Diamagnetism and the Landau bound combined

(a) A particle in the plane has H = Π² + V, where Π = p − A and ħ = 2m = 1. The field curl A is B = 3r² + 1, and V = r⁴/2 + 2r². Enclose its lowest energy E₀ over all angular momenta.
(b) As in (a), with B = 3r² + 4.
(c) As in (a), with B = 3r² + 6.

Bounds are rounded outwards (lower ones down, upper ones up). Gaps and percentages come from the rounded numbers as printed.

(a) As [Π₁, Π₂] = iB, Π² − B is a square. By the diamagnetic inequality also Π² ≥ div W − W² for any radial field W, with div W = W′ + W/r. Mixing them in shares θ and 1 − θ gives H ≥ U = V + θB + (1 − θ)(div W − W²).

θ = 1 has U = r⁴/2 + 5r² + 1, and so E₀ ≥ 1.

θ = 0 with W = r²/10 + 8r/5 has
  U = r⁴/2 + 2r² + (−r⁴/100 − 8r³/25 − 64r²/25 + 3r/10 + 16/5) = 49r⁴/100 − 8r³/25 − 14r²/25 + 3r/10 + 16/5
  U − 77/25 = r(r − 1)²(49r/100 + 33/50) + (27/100)(r − 2/3)² ≥ 0
so E₀ ≥ 77/25 = 3.08.

θ = 1/3 with W = 9r/4 has
  U = r⁴/2 + 2r² + (1/3)(3r² + 1) + (2/3)(9/2 − 81r²/16) = r⁴/2 − 3r²/8 + 10/3
  U − 13/4 = r⁴/2 − 3r²/8 + 1/12 = (1/2)(r² − 3/8)² + 5/384 ≥ 0
so E₀ ≥ 13/4 = 3.25.

Upper bound. Take A azimuthal, of size 3r³/4 + r/2. Radial states see the potential 9r⁶/16 + 5r⁴/4 + 9r²/4. The state ψ = e^(−ar²/2) has ⟨rⁿ⁺²⟩/⟨rⁿ⟩ = (n + 2)/(2a), and kinetic energy a. So ⟨H⟩ = a + 27/(8a³) + 5/(2a²) + 9/(4a), which has a minimum near a = 2.45, and a = 5/2 gives E₀ ≤ 5/2 + 27/125 + 2/5 + 9/10 = 502/125 < 4.02.

So 3.25 ≤ E₀ ≤ 4.02, a gap of 26% of ⟨Π²⟩ (2.96). Numerically (uncertified) E₀ ≈ 3.972. On the same scale the lower bounds 1.00, 3.08 and 3.25 miss it by 100%, 30% and 24%, and the upper by 1.6%.

(b) θ = 1 has U = r⁴/2 + 5r² + 4, and so E₀ ≥ 4.

θ = 0 with W = 3r/2 has
  U = r⁴/2 + 2r² + (3 − 9r²/4) = r⁴/2 − r²/4 + 3
  U − 95/32 = r⁴/2 − r²/4 + 1/32 = (1/2)(r² − 1/4)² ≥ 0
so E₀ ≥ 95/32 > 2.968.

θ = 3/4 with W = 13r/3 has
  U = r⁴/2 + 2r² + (3/4)(3r² + 4) + (1/4)(26/3 − 169r²/9) = r⁴/2 − 4r²/9 + 31/6
  U − 76/15 = r⁴/2 − 4r²/9 + 1/10 = (1/2)(r² − 4/9)² + 1/810 ≥ 0
so E₀ ≥ 76/15 > 5.066.

Upper bound. Take A azimuthal, of size 3r³/4 + 2r. Radial states see the potential 9r⁶/16 + 7r⁴/2 + 6r². The state ψ = e^(−ar²/2) has ⟨rⁿ⁺²⟩/⟨rⁿ⟩ = (n + 2)/(2a), and kinetic energy a. So ⟨H⟩ = a + 27/(8a³) + 7/a² + 6/a, which has a minimum near a = 3.33, and a = 10/3 gives E₀ ≤ 10/3 + 729/8000 + 63/100 + 9/5 < 5.855.

So 5.066 ≤ E₀ ≤ 5.855, a gap of 15% of ⟨Π²⟩ (5.13). Numerically (uncertified) E₀ ≈ 5.8308. On the same scale the lower bounds 4.000, 2.968 and 5.066 miss it by 36%, 56% and 15%, and the upper by 0.47%.

(c) θ = 1 has U = r⁴/2 + 5r² + 6, and so E₀ ≥ 6.

θ = 0 with W = 3r/2 has
  U = r⁴/2 + 2r² + (3 − 9r²/4) = r⁴/2 − r²/4 + 3
  U − 95/32 = r⁴/2 − r²/4 + 1/32 = (1/2)(r² − 1/4)² ≥ 0
so E₀ ≥ 95/32 > 2.968.

θ = 9/10 with W = 7r has
  U = r⁴/2 + 2r² + (9/10)(3r² + 6) + (1/10)(14 − 49r²) = r⁴/2 − r²/5 + 34/5
  U − 339/50 = r⁴/2 − r²/5 + 1/50 = (1/2)(r² − 1/5)² ≥ 0
so E₀ ≥ 339/50 = 6.78.

Upper bound. Take A azimuthal, of size 3r³/4 + 3r. Radial states see the potential 9r⁶/16 + 5r⁴ + 11r². The state ψ = e^(−ar²/2) has ⟨rⁿ⁺²⟩/⟨rⁿ⟩ = (n + 2)/(2a), and kinetic energy a. So ⟨H⟩ = a + 27/(8a³) + 10/a² + 11/a, which has a minimum near a = 4.07, and a = 4 gives E₀ ≤ 4 + 27/512 + 5/8 + 11/4 = 3803/512 < 7.428.

So 6.780 ≤ E₀ ≤ 7.428, a gap of 9.4% of ⟨Π²⟩ (6.86). Numerically (uncertified) E₀ ≈ 7.4119. On the same scale the lower bounds 6.000, 2.968 and 6.780 miss it by 21%, 65% and 9.2%, and the upper by 0.23%.